A stack of three layers of electrons and holes

Fermions with the Coulomb interaction fill parallel planes, each with density 1/(πr_s²) and a neutralizing background in that plane, with no tunnelling. In Hartree units, we bound the ground-state energy per particle, ε, for d = 1, 2 and 5.

Layer | Height z | Charge | r_s | Flavours | Principal masses
1 | 0 | −1 | 4 | 2 | 0.5, 4.5
2 | d | −1 | 4 | 6 | 5, 45
3 | 3d | 1 | 3 | 6 | 2, 8

Bounds on ε are rounded outwards (lower ones down, upper ones up). Gaps and the trial's gain come from the printed numbers.

A layer with ν flavours has kinetic energy at least t = 1/(ν m r_s²), and its Fermi sea has the exchange energy −8/(3π√ν r_s), with m the masses' geometric mean and exchange reduced by the ellipse. From above, each layer is independently a sea, a polarized sea or a crystal (a polarized determinant of Gaussians on a triangular lattice). Let x be its share of the particles.

Layer | Share x | t | Exchange | Best state | Kinetic | Potential
1 | 9/34 | 0.0208 | −0.139 | polarized | 0.0417 | −0.1972
2 | 9/34 | 0.000694 | −0.0805 | crystal | 0.0192 | −0.2569
3 | 16/34 | 0.00463 | −0.112 | crystal | 0.0601 | −0.3247
So Σxt = 0.0079 and ε ≤ −0.228.

From below (Onsager, Lieb–Narnhofer), smear each charge of layer i, and its background, over a ball of radius Rᵢ, and let zᵢⱼ be the layers' distances. By Newton's theorem that can only lower repulsion, and leaves attraction alone if Rᵢ + Rⱼ ≤ zᵢⱼ. The smeared energy is positive, once the self-energies 3x/(5R) are added. A sheet's potential is −2πn|z|, so unsmearing the backgrounds costs xᵢ⟨|zᵢⱼ + h − h′| − zᵢⱼ⟩/r_s,j² for each ordered pair of layers, h and h′ being heights in their balls. Within a layer that's 18xR/(35r_s²). For hollow shells 3/5 and 18/35 become 1/2 and 2/3.

d = 1 | 1 | 2 | 3
R | 1.91 | 0.91 | 1.09
R/r_s | 0.48 | 0.23 | 0.36
self-energy | 0.0832 | 0.1745 | 0.2590
own background | 0.0163 | 0.0077 | 0.0293
Opposite charges about touch for 1–3 (1.91 + 1.09 ≤ 3) and 2–3 (0.91 + 1.09 ≤ 2). The overlap 1–2 (1.91 + 0.91 > 1) costs 0.0045. So ε ≥ 0.0079 − 0.5167 − 0.0533 − 0.0045, which certifies −0.567.

d = 2 | 1 | 2 | 3
R | 3.38 | 1.85 | 2.15
R/r_s | 0.85 | 0.46 | 0.72
self-energy | 0.0470 | 0.0859 | 0.1313
own background | 0.0288 | 0.0157 | 0.0578
Opposite charges about touch for 2–3 (1.85 + 2.15 ≤ 4). The overlap 1–2 (3.38 + 1.85 > 2) costs 0.0066. So ε ≥ 0.0079 − 0.2642 − 0.1023 − 0.0066, which certifies −0.366.

d = 5 | 1 | 2 | 3
R | 4.1 | 4.1 | 3.2
R/r_s | 1.0 | 1.0 | 1.1
self-energy | 0.0387 | 0.0387 | 0.0882
own background | 0.0349 | 0.0349 | 0.0861
The overlap 1–2 (4.1 + 4.1 > 5) costs 0.0011. So ε ≥ 0.0079 − 0.1656 − 0.1559 − 0.0011, which certifies −0.315.

ε ≥ | d = 1 | d = 2 | d = 5
equal shells | −0.552 (R = 1) | −0.362 (R = 2) | −0.330 (R = 2.9)
unequal shells | −0.502 | −0.357 | −0.328
unequal balls | −0.567 | −0.366 | −0.315
best gap/0.236, the trial's gain over Σxt | 116% | 55% | 37%